A sum of squares for two coupled anharmonic coordinates

(a) A particle in two dimensions has H = −∇² + V with V = x⁴ + 2y⁴ − xy/2 − y²/4 (ħ²/2m = 1). E₀ is its lowest energy. Enclose E₀ between a sum of squares and a Gaussian.
(b) As in (a), with V = x⁴ + 2y⁴ − xy/2 − y².
(c) As in (a), with V = x⁴ + 2y⁴ − xy/2 − 2y².

Bounds are rounded outwards (lower ones down, upper ones up). Gaps and percentages come from the rounded numbers as printed.

(a) For any real vector field W, H = ΣAᵢ†Aᵢ + U with Aᵢ = ∂ᵢ + Wᵢ and U = V + div W − |W|². So E₀ ≥ min U.

W = (x, y) has div W = 2 and |W|² = x² + y², so
  U = x⁴ + 2y⁴ − x² − xy/2 − 5y²/4 + 2
    = (x² − y²/2 − 1/2)² + (7/4)(y² − 1/2)² + (xy − 1/4)² + 5/4
and E₀ ≥ 5/4 = 1.25.

W = (x − y/8, y − x/8) has div W = 2 and |W|² = 65x²/64 − xy/2 + 65y²/64, so
  U = x⁴ + 2y⁴ − 65x²/64 − 81y²/64 + 2
    = (x² − 65/128)² + 2(y² − 81/256)² + 50525/32768
and E₀ ≥ 50525/32768 > 1.54.

Upper bound. Let ψ² be Gaussian with covariance C = [[α, κ], [κ, β]] and mean 0, so that its kinetic energy is tr C⁻¹/4. Here ⟨V⟩ = 3α² + 6β² − κ/2 − β/4. With α = 1/3, β = 1/3 and κ = 0, E₀ ≤ (3/4 + 3/4) + (1/3 + 2/3 − 1/12) = 29/12 < 2.42.

So 1.54 ≤ E₀ ≤ 2.42, a gap of 37% of the zero-point energy (2.37). Numerically (uncertified) E₀ ≈ 2.319. On the same scale the lower bounds 1.25 and 1.54 miss it by 45% and 33%, and the upper by 4.3%.

(b) W = (x, y) has div W = 2 and |W|² = x² + y², so
  U = x⁴ + 2y⁴ − x² − xy/2 − 2y² + 2
    = (x² − y²/4 − 1/2)² + (31/16)(y² − 18/31)² + (1/2)(xy − 1/2)² + 241/248
and E₀ ≥ 241/248 > 0.97.

W = (x − y/8, y − x/8) has div W = 2 and |W|² = 65x²/64 − xy/2 + 65y²/64, so
  U = x⁴ + 2y⁴ − 65x²/64 − 129y²/64 + 2
    = (x² − 65/128)² + 2(y² − 129/256)² + 40445/32768
and E₀ ≥ 40445/32768 > 1.23.

Upper bound. Here ⟨V⟩ = 3α² + 6β² − κ/2 − β. With α = 1/3, β = 1/3 and κ = 0, E₀ ≤ (3/4 + 3/4) + (1/3 + 2/3 − 1/3) = 13/6 < 2.17.

So 1.23 ≤ E₀ ≤ 2.17, a gap of 41% of the zero-point energy (2.29). Numerically (uncertified) E₀ ≈ 2.085. On the same scale the lower bounds 0.97 and 1.23 miss it by 49% and 37%, and the upper by 3.7%.

(c) W = (x, y) has div W = 2 and |W|² = x² + y², so
  U = x⁴ + 2y⁴ − x² − xy/2 − 3y² + 2
    = (x² − y²/4 − 1/2)² + (31/16)(y² − 26/31)² + (1/2)(xy − 1/2)² + 65/248
and E₀ ≥ 65/248 > 0.26.

W = (x − y/6, 2y/3 − x/6) has div W = 5/3 and |W|² = 37x²/36 − 5xy/9 + 17y²/36, so
  U = x⁴ + 2y⁴ − 37x²/36 + xy/18 − 89y²/36 + 5/3
    = (x² − y²/8 − 37/72)² + (127/64)(y² − 749/1143)² + (1/4)(xy + 1/9)² + 1877/3429
and E₀ ≥ 1877/3429 > 0.54.

Upper bound. Here ⟨V⟩ = 3α² + 6β² − κ/2 − 2β. With α = 1/3, β = 1/3 and κ = 0, E₀ ≤ (3/4 + 3/4) + (1/3 + 2/3 − 2/3) = 11/6 < 1.84.

So 0.54 ≤ E₀ ≤ 1.84, a gap of 55% of the zero-point energy (2.35). Numerically (uncertified) E₀ ≈ 1.730. On the same scale the lower bounds 0.26 and 0.54 miss it by 63% and 51%, and the upper by 4.7%.